Four particles with a power-law potential in two dimensions: the lowest level of each permutation symmetry

Four particles of equal mass move in the two-dimensional continuum at zero total momentum, with H = Σpᵢ²/2m + Σv(rᵢⱼ) over 6 pairs and v(r) = √r. Units are ħ = m = 1. Functions of their positions are sorted by Young diagrams, from the symmetric [4] to the antisymmetric [1,1,1,1]. Bound the bottom E of the spectrum for each diagram. Which orderings follow?

Bounds and ranges are rounded outwards (lower ends down, upper ends up). Gaps come from the printed numbers.

Pairs. At zero total momentum H is the sum over pairs of ap² + v with a = 2/4 (Hall–Post), so an even pair is above that operator's lowest even level, and an odd pair above its lowest odd one. These are at least 1.319 and 1.816. On average, even pairs outnumber odd ones by the diagram's content, Σ(column − row).
Stars. H is also half the sum, over each choice of a central particle, of the others moving independently around it in ap² + v with a = 1/3 (Lévy-Leblond). They must fill its levels as if each column of the diagram were one kind of fermion. Let Fₙ be the sum of the lowest n states; labels such as 1p count the levels within a partial wave. A column of length n then contributes [(4 − n)Fₙ + nFₙ₋₁]/2. The lowest states are at or above 1.216 (1s) and 1.674 (1p ×2).
diagram | content | even, odd pairs | pairs: E ≥
[4] | 6 | 6, 0 | 7.91
[3,1] | 2 | 4, 2 | 8.90
[2,2] | 0 | 3, 3 | 9.40
[2,1,1] | −2 | 2, 4 | 9.90
[1,1,1,1] | −6 | 0, 6 | 10.89
Stars beat pairs for none of these; for [1,1,1,1] they give 2 F₃ ≥ 9.12.

Upper bounds come from one determinant for each column, a product that has exactly that symmetry because the columns fill nested sets of oscillator orbitals, the lowest being exp(−r²/2s), filled in the order x, y, xx, xy, …. With Q quanta, their internal kinetic energy is (Q + 3)/2s, and their potential energy is a sum of Talmi integrals Iₖ, the means of v in the densities r²ᵏ exp(−r²/2s). As v is concave in r², any tangent α + λr² lies above it, and that solvable problem bounds E from the same side (envelope theory). The gap to the best lower bound is relative to the trial state's kinetic energy.
diagram | Q | ⟨V⟩ | s | E ≤ | envelope: E ≤ | gap
[4] | 0 | 6I₀ | 0.942 | 7.97 | 8.62 | 3.8%
[3,1] | 1 | 4I₀ + 2I₁ | 1.11 | 9.00 | 9.67 | 5.6%
[2,2] | 2 | (11/4)I₀ + (5/2)I₁ + (3/4)I₂ | 1.26 | 9.90 | 10.57 | 25%
[2,1,1] | 2 | 2I₀ + 4I₁ | 1.25 | 9.98 | 10.57 | 4.0%
[1,1,1,1] | 4 | (25/4)I₁ − (5/2)I₂ + (9/4)I₃ | 1.52 | 11.55 | 12.10 | 29%

What follows. The bounds order 9 of the 10 pairs of diagrams, through chains of these steps: [4] is below [3,1]; [3,1] is below [2,2] and [2,1,1]; [2,2] and [2,1,1] are below [1,1,1,1]. The step from [4] to [3,1] costs between 0.93 and 1.09.